The vertical singlet–triplet gap of 4-pyrone, by partitioning

4-Pyrone, C₅H₄O₂, is the planar ring O–CH–CH–C(O)–CH–CH, numbered 1 to 6 in that order, with O7 on C4. The ring atoms lie on a circle in the yz plane, with z pointing from its centre to O1 and numbers increasing from +z towards +y, and outside bonds are radial. Its bonds, and their symmetric copies, are O1–C2 = 1.34, C2–C3 = 1.36, C3–C4 = 1.47, C4–O7 = 1.23 and C–H = 1.09 Å. Ĥ is the Coulomb Hamiltonian of 8 π electrons (42 more are frozen) in 7 orbitals: π₁² π₂² π₃² π₄² of Hartree–Fock (RHF) in cc-pVDZ, and the 3 virtual π combinations closest to the STO-3G space. Its rounded integrals define a finite-basis problem, not the continuum one. Energies are in mEh, with totals counted from E(RHF) = −341.382 Eh. The Fock levels are π₁ −670 (66% on O1), π₂ −529 (44% on O7), π₃ −401 (26% each on C2 and C6), π₄ −352 (27% on O7), π₅ 179 (28% on C4), π₆ 224 (26% each on C3 and C5) and π₇ 413 (34% on C4). Percentages are uncertified weights of orbitals on atoms and, below, of vectors in excitations i → a of the RHF determinant (only the largest are listed). The active orbitals are then relaxed to minimize the mean energy of the two states below (CASSCF), and keep their names.

Bound G = E(triplet) − E(singlet) between the lowest states of each spin in these orbitals (labels in C₂v), from growing sets of perturbatively selected configurations. Bounds are rounded outwards. Widths are taken from the printed bounds; other table entries, intermediate steps and diagnostics use unrounded values.

As an exception, the bounds on G come from the printed bounds on the two energies. The Ritz bound U is rounded up.

Each set starts from the heaviest configuration in its spin's lowest state, as found by an untimed diagonalization. The kept configurations give a Ritz bound U, with residual r. Replacing Ĥ's block among the others by anything smaller gives a lower bound, as a small Schur complement. Two choices are a flat floor q, and a scaled diagonal U + κ(D − U), with D each configuration's mean energy. The best q and κ are found from that whole block, and proved by Cholesky factorizations. For small r, the scaled bound is usually about U − e₂/κ, where e₂ = Σr²/(D − U) is the second-order correction.

The singlet (260 ¹A₁ states) starts from RHF's occupations. Its largest second-order terms are 9.03 (π₃² → π₆²), 8.83 (π₄² → π₅²) and 8.74 (π₃ π₄ → π₅ π₆). With a residual norm of 248.76 and q = 180, the flat bound is 91.76 − √(88.24² + 248.76²) ≈ −172.2.
kept | ms | U | ‖r‖ | q | flat bound | e₂ | κ | scaled bound | state that limits κ
1 | 26 | 3.6 | 249 | 180 | −172.2 | 72.1 | 0.29 | −147.8 | 15% π₃ π₄ → π₅ π₆
5 | 25 | −22.8 | 217 | 222 | −151.5 | 45.5 | 0.40 | −116.2 | 14% π₂ π₃ → π₅ π₆
11 | 22 | −46.2 | 173 | 236 | −140.8 | 27.8 | 0.45 | −107.2 | 12% π₂ → π₅
28 | 23 | −68.5 | 115 | 327 | −105.2 | 9.06 | 0.57 | −85.6 | 21% π₁ π₄ → π₅²
60 | 33 | −76.4 | 67.7 | 351 | −90.0 | 2.73 | 0.59 | −81.6 | 24% π₁ → π₅
118 | 44 | −78.8 | 36.2 | 776 | −80.6 | 0.689 | 0.66 | −80.0 | 12% π₁ π₄² → π₅ π₆²
With 60 kept, the scaled bound is 1.9 under the uncertified −79.657, and the flat one 10. Plain U − e₂ is no bound: with 1 kept it gives −68.5, above that −79.657.

The triplet (290 ³A₁ states) starts from π₄ → π₅. Left outside is a state that is 69% π₃ → π₆, too low for a useful κ. With a residual norm of 229.17 and q = 135, the flat bound is 161.92 − √(26.92² + 229.17²) ≈ −68.9.
kept | ms | U | ‖r‖ | q | flat bound | e₂ | κ | scaled bound | state that limits κ
1 | 18 | 188.9 | 229 | 135 | −68.9 | – | – | – | 69% π₃ → π₆
4 | 34 | 135.7 | 209 | 319 | −3.0 | 54.1 | 0.32 | 19.1 | 27% π₃ π₄ → π₅ π₆
11 | 33 | 113.7 | 195 | 397 | 10.6 | 38.0 | 0.42 | 34.9 | 15% π₂ π₄² → π₅ π₆²
31 | 35 | 95.9 | 155 | 400 | 23.8 | 21.3 | 0.50 | 53.5 | 41% π₁ → π₅
68 | 40 | 76.8 | 90.6 | 577 | 58.7 | 6.22 | 0.57 | 65.0 | 27% π₂ π₄² → π₅ π₆²
130 | 46 | 70.5 | 41.3 | 661 | 66.9 | 1.07 | 0.64 | 68.5 | 15% π₁ π₄ → π₅²
With 68 kept, the scaled bound is 4.2 under the uncertified 69.199, and the flat one 10. Plain U − e₂ is no bound: with 4 kept it gives 81.6, above that 69.199. Ignoring the signs outside the kept 68, as Gershgorin's discs do, would cut κ from 0.57 to −0.24.

Factorizations show that no other symmetry of either spin in this space falls below its bound. Row by row, with the better lower bound, G lies in [−72.5, 336.7], [41.9, 251.9], [81.1, 220.9], [122.0, 181.5], [141.4, 158.4] and [147.3, 150.5]. The last is [4.008, 4.096] eV, with a width of 2.1% of the uncertified |G| = 148.9 mEh. In this space the singlet is lower, as row 2 is the first to show.